Casimir bounds for a Heisenberg magnet on the infinite edge-decorated cubic lattice

Site i has spin sᵢ and spin vector Sᵢ (ħ = 1), for which its name also stands. Letters name the sites of a cell, subscripts give the cell's coordinates, and H is the sum of h over all translations. Enclose the ground-state energy per cell, e₀, for
  (a) h = 3a₀₀₀·b₀₀₀ + 3a₀₀₀·c₀₀₀ + 3a₀₀₀·d₀₀₀ + 4a₁₀₀·b₀₀₀ + 4a₀₁₀·c₀₀₀ + 4a₀₀₁·d₀₀₀, with all spins 1/2
  (b) h = a₀₀₀·b₀₀₀ + a₀₀₀·c₀₀₀ + a₀₀₀·d₀₀₀ + 3a₁₀₀·b₀₀₀ + 3a₀₁₀·c₀₀₀ + 3a₀₀₁·d₀₀₀, with spin 1 on site a; 1/2 on sites b, c and d

Bounds are rounded outwards (lower ones down, upper ones up). Percentages come from the rounded numbers as printed.

(a) Giving each term its own lowest eigenvalue, e₀ ≥ −63/4. Larger blocks can do better, and the addition of angular momenta solves some of them. Translates of a term count as the same term.

If the spins of two groups of sites add up to p ≥ q, the scalar product of their spin vectors is at least −q(p + 1). Allowing stars (a site with some of its neighbours), write h as the sum of the left sides in
  a₁₁₁·(d₁₁₀ + c₁₀₁ + b₀₁₁) ≥ −(1/2)·(5/2) = −5/4
  3a₁₁₁·(d₁₁₀ + c₁₀₁ + b₀₁₁ + b₁₁₁ + c₁₁₁ + d₁₁₁) ≥ −3·(1/2)·4 = −6
The shared terms add up: 1 + 3 = 4 for a₀₀₁·d₀₀₀, a₀₁₀·c₀₀₀, a₁₀₀·b₀₀₀. So e₀ ≥ −29/4 = −7.25.

For an upper bound, take the state, repeated in every cell, with
  d₁₁₀ + c₁₀₁ + b₀₁₁ (spin 3/2) and a₁₁₁ coupled to spin 1 up, with scalar product −5/4 and ⟨d₁₁₀ᶻ⟩ = ⟨c₁₀₁ᶻ⟩ = ⟨b₀₁₁ᶻ⟩ = 5/12, ⟨a₁₁₁ᶻ⟩ = −1/4
In a group of sites at its largest spin p, Sᵢ acts as sᵢ/p times the group's spin, and an inner bond gives sᵢsⱼ. The moments follow from a rule: if spins p and q are coupled to total spin S with Sᶻ = S, the first has the mean z component [S(S+1) + p(p+1) − q(q+1)]/(2S + 2). A bond between separate factors of the state gives ⟨Sᵢᶻ⟩⟨Sⱼᶻ⟩. This gives ⟨h⟩ = 3·(−1/4)·(5/12) + 3·(−1/4)·(5/12) + 3·(−1/4)·(5/12) + 4·(−5/12) + 4·(−5/12) + 4·(−5/12) = −95/16 = −5.9375.

Hence −7.25 ≤ e₀ ≤ −5.9375, a gap of 22% of the trial energy's depth below the spectrum's mean (at 0).

(b) Term by term, e₀ ≥ −12.

Allowing stars, write h as the sum of the left sides in
  2a₁₁₁·(d₁₁₀ + c₁₀₁ + b₀₁₁) ≥ −2·1·(5/2) = −5
  a₁₁₁·(d₁₁₀ + c₁₀₁ + b₀₁₁ + b₁₁₁ + c₁₁₁ + d₁₁₁) ≥ −1·4 = −4
Here 2 + 1 = 3 for a₀₀₁·d₀₀₀, a₀₁₀·c₀₀₀, a₁₀₀·b₀₀₀. So e₀ ≥ −9.

For an upper bound, take the state, repeated in every cell, with
  d₁₁₀ + c₁₀₁ + b₀₁₁ (spin 3/2) and a₁₁₁ coupled to spin 1/2 up, with scalar product −5/2 and ⟨d₁₁₀ᶻ⟩ = ⟨c₁₀₁ᶻ⟩ = ⟨b₀₁₁ᶻ⟩ = 5/18, ⟨a₁₁₁ᶻ⟩ = −1/3
This gives ⟨h⟩ = (−1/3)·(5/18) + (−1/3)·(5/18) + (−1/3)·(5/18) + 3·(−5/6) + 3·(−5/6) + 3·(−5/6) = −70/9 ≤ −7.7777.

Hence −9 ≤ e₀ ≤ −7.7777, a gap of 16% of the trial energy's depth below the spectrum's mean (at 0).